Bounds on ground-state correlations in the Hubbard model on the dimerized zigzag ladder at n = 5/6

Spin-½ electrons move on an infinite one-dimensional lattice with sites A and B in each cell. Each cell's bonds, with the far end's cell offset in brackets, are of three types:
  α (strong): A–B, with t = 1
  β (weak): B–A(1), with t = 0.8
  γ (second neighbours): A–A(1), B–B(1), with t = −0.5
Each site has four bonds.

  H = −Σ_bonds t T_ij + Σ_sites U d_i,

with T_ij = Σ_σ (c†_iσ c_jσ + h.c.), n_i = n_i↑ + n_i↓ and d_i = n_i↑ n_i↓. Here U = 4. There are n = 5/6 electrons per site, or 5/3 per cell, and e is the ground-state energy per site. What can be proved about ⟨d(A0)⟩ and ⟨S(A0)·S(B0)⟩, with S_i the spin at i, and about other local means, in any ground state averaged over the translations and point symmetries of H? Sites are named by position, so B1 is site B of cell 1.

Bounds and proved ranges are rounded outwards (lower ends down, upper ends up). Percentages and ratios come from the printed numbers.

Averaging also over spin rotations changes none of the means bounded here. The state's expectation values (moments) have the given density, and obey four more kinds of constraint. Minimizing and maximizing a mean over all symmetric moments that do so is a semidefinite program, whose dual certifies the range.

Positivity: ⟨O†O⟩ ≥ 0 for every O on one bond, and for all linear combinations of the following. Operators are taken from windows: those of radius 0 to 3, counted in bonds, around the sites A0 B0 A1 hold 3, 7, 11 and 15 sites. The largest supplies c_i; b_i. That of radius 0 supplies S_i; {n_i, n_i²}; c_i c_i; c†_i c_j; c_i c_j; ñ_i c_j; S_i c_j; c†_i c_j c_j; S_i S_j. Here a pair i, j is a bond; ñ_i = n_i − 1; b_iσ = (2n_i,−σ − 1)c_iσ. Adjoints and all spin components are included. Positivity is also imposed for all O on the sites A0 B0 A1 B1. These involve 823 moments and give e ≥ −0.7059.

Energy: a ground state lies below every trial state. Uncorrelated sites, filled at random so as to minimize just the on-site terms, have energy 0. A Hartree–Fock state in a tripled cell (local spins up to 0.41, a net spin of 0.09 per site, densities that differ by up to 0.25 on equivalent sites) gives e ≤ −0.5346. Matrix-product states of bond dimension 16, 40 and 100 give e ≤ −0.6207, −0.6251 and −0.6265. So the moments' energy is held below −0.6265.

Stationarity: ⟨[H, O]⟩ = 0 for every number-conserving O. A search among O of low degree gave 25 independent equations with no new moments, raising the bound to −0.7048. Of five simple examples, the two most violated without stationarity follow. We write P_ij = c†_i↑ c†_i↓ c_j↓ c_j↑ + h.c., X_ij = Σ_σ (c†_iσ c_jσ + h.c.) n_i,−σ, Y_ij = Σ_σ (c†_iσ c_jσ + h.c.)(n_i,−σ − n_j,−σ)², S_ij = ½ c†_i σ c_j + h.c. (σ being the Pauli matrices) and R_kij = c†_k↑ c†_k↓ (c_i↓ c_j↑ + c_j↓ c_i↑) + h.c.
O = Σ_σ n_i,−σ c†_iσ c_jσ − h.c., with i = B0, j = A0, gives after merging equivalent terms
  4⟨d(A0)⟩ − ⟨n(A0) n(B0)⟩ + 4⟨S(A0)·S(B0)⟩ + 2⟨P(A0,B0)⟩ + 2⟨Y(A0,B0)⟩ + 0.8⟨X(A0,A1)⟩ − 0.5⟨X(A0,B1)⟩ − 0.5⟨X(B0,A1)⟩ + 0.25⟨n(A0) T(B0,A1)⟩ − 0.4⟨n(B0) T(A0,A1)⟩ − ⟨S(A0)·S(B0,A1)⟩ + 1.6⟨S(B0)·S(A0,A1)⟩ − 0.5⟨R(A0,B0,A1)⟩ + 0.8⟨R(B0,A0,A1)⟩ + 0.25⟨n(B0) T(A0,B1)⟩ − ⟨S(B0)·S(A0,B1)⟩ − 0.5⟨R(B0,A0,B1)⟩ = 0.
Without stationarity, the moments found at the lowest and highest ⟨d(A0)⟩ make it −0.91 and 0.86.
O = Σ_σ n_i,−σ c†_iσ c_jσ − h.c., with i = A2, j = A1, gives after merging equivalent terms
  −2⟨d(A1)⟩ + 0.5⟨n(A1) n(A2)⟩ − 2⟨S(A1)·S(A2)⟩ − ⟨P(A1,A2)⟩ − 2⟨X(A1,A2)⟩ + 2⟨X(A2,A1)⟩ + 2⟨Y(A1,A2)⟩ + ⟨X(B1,A2)⟩ − 0.5⟨X(A2,A0)⟩ + 0.8⟨X(B0,A2)⟩ − 0.4⟨n(A2) T(A1,B1)⟩ + 1.6⟨S(A2)·S(A1,B1)⟩ + 0.8⟨R(A2,A1,B1)⟩ − 0.5⟨n(A2) T(A1,B2)⟩ + 2⟨S(A2)·S(A1,B2)⟩ + ⟨R(A2,A1,B2)⟩ + 0.25⟨n(A2) T(A1,A3)⟩ − ⟨S(A2)·S(A1,A3)⟩ − 0.5⟨R(A2,A1,A3)⟩ = 0.
Without stationarity, the moments found at the lowest and highest ⟨d(A0)⟩ make it 0.58 and −0.37.

Stability: the state is a ground state of H − μN for some chemical potential μ, so ⟨O†[H − μN, O]⟩ ≥ 0. This is imposed for linear combinations of one-site operators from the window of radius 0. Since μ is unknown, they have to conserve N. For Hermitian O it is the sum rule ⟨[O, [H, O]]⟩ ≥ 0:
  O = d(A1) gives ⟨X(A1,B1)⟩ − 0.5⟨X(A1,A2)⟩ − 0.5⟨X(A2,A1)⟩ + 0.8⟨X(B0,A1)⟩ ≥ 0;
  O = n(A1) gives ⟨T(A1,B1)⟩ − ⟨T(A1,A2)⟩ + 0.8⟨T(B0,A1)⟩ ≥ 0.

The table has the proved ranges as constraints are added, and then as some are weakened again.
constraints | ⟨d(A0)⟩ | ⟨S(A0)·S(B0)⟩ | seconds
single bonds and energy | 0.000 to 0.326 | −0.622 to 0.205 | <0.1
positivity and energy | 0.008 to 0.091 | −0.410 to 0.137 | 6
+ stationarity | 0.017 to 0.079 | −0.381 to 0.128 | 6
+ stability | 0.017 to 0.079 | −0.381 to 0.128 | 6
all four, with the mean-field ceiling −0.5346 | 0.006 to 0.109 | −0.475 to 0.160 | 5
no energy ceiling | 0.000 to 0.417 | −0.518 to 0.209 | 4
no energy ceiling and no stability | 0.000 to 0.417 | −0.518 to 0.209 | 4
For ⟨d(A0)⟩, stationarity narrows the range by 25%. With no ceiling it is 6.7 times as wide. For ⟨S(A0)·S(B0)⟩, stationarity narrows the range by 6.9%. With no ceiling it is 1.4 times as wide.

With all constraints, the proved ranges are these, beside uncertified values.
mean | bonds apart | proved range | best trial state | mean field
⟨d(A0)⟩ | 0 | 0.017 to 0.079 | 0.050 | 0.049
⟨T(B0,A1)⟩ | 1 | 0.156 to 0.918 | 0.443 | 0.357
⟨T(A0,A1)⟩ | 1 | −0.809 to 0.005 | −0.294 | −0.385
⟨T(A0,B0)⟩ | 1 | 0.332 to 1.157 | 1.001 | 0.789
⟨S(A0)·S(B0)⟩ | 1 | −0.381 to 0.128 | −0.274 | −0.112
⟨S(A0)·S(A1)⟩ | 1 | −0.381 to 0.142 | 0.012 | −0.059
⟨S(B0)·S(A1)⟩ | 1 | −0.296 to 0.147 | −0.002 | 0.110
⟨n(A0) n(A1)⟩ | 1 | 0.572 to 0.754 | 0.673 | 0.661
⟨n(B0) n(A1)⟩ | 1 | 0.564 to 0.747 | 0.657 | 0.647
⟨n(A0) n(B0)⟩ | 1 | 0.556 to 0.707 | 0.605 | 0.609
⟨P(A0,B0)⟩ | 1 | −0.033 to 0.100 | 0.068 | 0.061
⟨P(B0,A1)⟩ | 1 | −0.067 to 0.075 | 0.008 | −0.008
⟨P(A0,A1)⟩ | 1 | −0.057 to 0.080 | 0.003 | 0.012

The sign of the spin correlation is left open for ⟨S(A0)·S(B0)⟩, ⟨S(A0)·S(A1)⟩ and ⟨S(B0)·S(A1)⟩. The ranges exclude none of the mean-field values. The energy itself is known to 12% of the 0.6265 gained over the uncorrelated sites: −0.7048 ≤ e ≤ −0.6265.